Exactly solvable pieces for the spin-1 Heisenberg model on a modulated honeycomb lattice, J = (−1, 1/2, 1/4, 2/3)

Spins 1 sit on an infinite honeycomb lattice with a periodic pattern of couplings. Its 2D cell has eight sites (A1 to A4, B1, B2, C1, C2), and C2(1,0) is C2 shifted by (1,0) cells. Each cell's twelve bonds form four symmetry classes:
class 1, J₁ = −1: A1–B1, A2–B2, A3–B1, A4–B2 (making three-site paths)
class 2, J₂ = 1/2: A1–A2, A3–A4 (making dimers)
class 3, J₃ = 1/4: B1–C2(1,0), B2–C1(−1,0) (making dimers)
class 4, J₄ = 2/3: A1–C1, A2–C2(0,1), A3–C1(0,−1), A4–C2 (making three-site paths)
H = Σ J Sᵢ·Sⱼ counts each bond once, with ħ = 1. Bound the ground-state energy per site, e.

Decimal bounds are rounded outwards (lower ones down, upper ones up). Gaps and percentages come from the printed numbers.

Let cₖ be the mean of ⟨S·S⟩ over class k. The classes have 1/2, 1/4, 1/4 and 1/2 bonds per site, so e = −(1/2)c₁ + (1/8)c₂ + (1/16)c₃ + (1/3)c₄. An operator inequality on a small piece, averaged over its symmetry copies, constrains c₁, c₂, c₃ and c₄ in any state. Minimizing e under such constraints gives a lower bound. A piece's sites are numbered as listed, and a sum of spins shares its letter with its quantum number.

Single bonds allow −2 ≤ c₁, c₂, c₃, c₄ ≤ 1, so e ≥ −37/24, with the optimum c = (1, −2, −2, −2).

Stars.
(a) On the two-arm star {A1, A2, C1}, K = S₂+S₃ and T = S₁+K give S₁·K = (1/2)T(T+1) − (1/2)K(K+1) − 1, with minimum −3 at (K, T) = (2, 1) (next −2 at (1, 0), then −1 at (1, 1) and (2, 2)). Its bonds 1–2 (class 2) and 1–3 (class 4) give c₂ + c₄ ≥ −3, which the last optimum's −4 violates.
(b) The two-arm star {C1, A1, A3(0,1)} has the levels of (a). Its two bonds of class 4 give 2c₄ ≥ −3, which the last optimum's −4 violates.
(c) On the three-arm star {C1, A1, A3(0,1), B2(1,0)}, K = S₂+S₃+S₄ and T = S₁+K give S₁·K = (1/2)T(T+1) − (1/2)K(K+1) − 1, with minimum −4 at (K, T) = (3, 2) (next −3 at (2, 1), then −2 at (1, 0)). Its bonds 1–4 (class 3) and 1–2, 1–3 (class 4) give c₃ + 2c₄ ≥ −4, which the last optimum's −6 violates.
By c₁ ≤ 1, (a), (b) and (c), e = (1/2)(−c₁) + (1/8)(c₂ + c₄) + (1/24)(2c₄) + (1/16)(c₃ + 2c₄) ≥ −1/2 − 3/8 − 1/8 − 1/4 = −5/4, now at c = (1, −3/2, −1, −3/2).

Trial states give upper bounds.
Put A2, A4, B2 and C1 down and A1, A3, B1 and C2 up, reversing with each step along the first axis. Then 0 of 4, 2 of 2, 2 of 2 and 4 of 4 bonds are antiparallel, so c = (1, −1, −1, −1) and e ≤ −49/48 < −1.0208.
On each antiparallel bond of class 2 or 4, with i up and j down, now apply exp(−2iθ SˣᵢSʸⱼ), and write s = sin θ, u = cos θ. These gates commute, and a partner of spin S shortens a site's mean spin by u^(2S). Summing 2S over a site's partners gives m = 4 (A1, A2, A3, A4, C1, C2) and 0 (B1, B2). With g = uᵐ⁻¹, a gated bond's ⟨S·S⟩ is multiplied by gᵢgⱼ + s(gᵢ + gⱼ), and any other's by u^(2S) for each partner that its ends don't share:
  c₁ = u⁴
  c₂ = −u⁶ − 2su³
  c₃ = −u⁴
  c₄ = −u⁶ − 2su³
At s = 0.17, c ≈ (0.94304, −1.24115, −0.94304, −1.24115) and e ≤ −1.0993.

Each row keeps the pieces above it, except in the last column. Gaps run from the exact fractions above to the −1.0993 of the gated state, relative to its magnitude.
pieces added | inequalities kept for these pieces (the strongest for each left side) | e ≥ | gap | e ≥ from these and single bonds
single bonds | 8 | −1.5417 | 40% | −1.5417
stars | 10 | −1.2500 | 14% | −1.2500
Of the inequalities kept in all rows together, seven aren't printed above, as no bound in the table needs them.

So −1.2500 ≤ e ≤ −1.0993. The gated state leaves slack 0.0570 in c₁ ≤ 1, 0.5177 in (a), 0.5177 in (b) and 0.5747 in (c). Multiplied by 1/2, 1/8, 1/24 and 1/16, that is 19%, 43%, 14% and 24% of the gap of 0.1507. With e ≤ −1.0993, the inequalities above force c₁ ≥ 0.698; c₂ ≤ −0.294; −1.500 ≤ c₄ ≤ −0.672.

Varying J₄ alone needs no new inequality. The bound is then a broken line:
J₄ | optimal c | e ≥
0 to 1/2 | (1, −2, −2, −1) | −7/8 − (1/2)J₄
1/2 to 2 | (1, −3/2, −1, −3/2) | −3/4 − (3/4)J₄